Quantum Max Cut on a tree with 11 vertices

On 11 qubits, hᵢⱼ = (1 − SWAPᵢⱼ)/2 projects on a singlet. Bound the top eigenvalue λ of Σ hᵢⱼ over the 10 edges 1–2, 2–3, 3–4, 4–5, 5–6, 5–8, 6–7, 8–9, 9–10, 10–11.

Bounds are rounded outwards (lower ones down, upper ones up). Percentages come from the printed bounds, and the share of λ that the matching achieves is rounded down.

Any state's score bounds λ from below. A maximum cut, {1,3,5,7,9,11} | {2,4,6,8,10}, takes every edge, and scores 10/2 as a product state. Singlets on the matching 2–3, 4–5, 6–7, 8–9, 10–11 leave 1/4 on the other edges, and score 5 + 5/4 = 6.25.

From above, a star of d edges has Σh ≤ (d+1)/2, so the positive parts of 2⟨h⟩ − 1 form a fractional matching. Its dual, yᵢ + yⱼ ≥ 1 with y = 1 on {2,4,6,8,10} (0 elsewhere), gives λ ≤ (10 + 5)/2 = 7.5.

Squares of Hermitian operators are nonnegative, and expand by h² = h and {hᵢⱼ, hᵢₖ} = (hᵢⱼ + hᵢₖ − hⱼₖ)/2. Images are under (1 11)(2 10)(3 9)(4 8).
  (3 − 2(h₁,₂ + h₂,₃))² = 9 − 6(h₁,₂ + h₂,₃) − 2h₁,₃, weight 1, 2 images
  (3 − 2(h₃,₄ + h₄,₅))² = 9 − 6(h₃,₄ + h₄,₅) − 2h₃,₅, weight 1, 2 images
  (3 − 2(h₅,₆ + h₆,₇))² = 9 − 6(h₅,₆ + h₆,₇) − 2h₅,₇, weight 1
The weighted sum is ≥ 0, with constant 2×9 + 2×9 + 9 = 45. Dropping non-edges, each coefficient of −h should reach 6:
  1–2, 10–11: 6
  2–3, 9–10: 6
  3–4, 8–9: 6
  4–5, 5–8: 6
  5–6: 6
  6–7: 6
So λ ≤ 45/6 = 7.5.

Diagonalization certifies 7.11912 ≤ λ ≤ 7.11913. Measured from the lower end, the stars are 5.4% off and these squares 5.4%. At level k of a hierarchy, a semidefinite program finds the best sum of squares of degree-k polynomials in Paulis or swaps:
  Pauli level 1 (31 moments): λ ≤ 10.0001, 40% off
  swap level 1 (541 moments, 0.2 s): λ ≤ 7.1901, 1.0% off
  Pauli level 2 (541 moments, 0.4 s): λ ≤ 7.1277, 0.12% off
  swap level 1 plus products of two edges (967 moments, 0.9 s): λ ≤ 7.11981, 0.0097% off

Uncertified ⟨h⟩ at swap level 1 (in brackets, the top eigenstate), for one edge of each symmetry class: 0.86 (0.88) on 1–2, 0.59 (0.57) on 2–3, 0.77 (0.78) on 3–4, 0.65 (0.62) on 4–5, 0.56 (0.54) on 5–6, 0.88 (0.89) on 6–7.

Total spin 11/2 scores 0. For each lower total spin S, the top eigenvalue, and its bound from swap level 1 with ⟨hS²⟩ = S(S+1)⟨h⟩ imposed:
  S = 9/2, irrep [10,1], dimension 11 − 1 = 10: 2.236; bound 2.236
  S = 7/2, irrep [9,2], dimension 55 − 11 = 44: 3.932; bound 4.159
  S = 5/2, irrep [8,3], dimension 165 − 55 = 110: 5.517; bound 5.756
  S = 3/2, irrep [7,4], dimension 330 − 165 = 165: 6.407; bound 6.744
  S = 1/2, irrep [6,5], dimension 462 − 330 = 132: 7.119; bound 7.188
Only S = 1/2 has a bound reaching λ.

By the printed squares alone, the matching achieves 6.25/7.5 ≥ 83.3% of λ.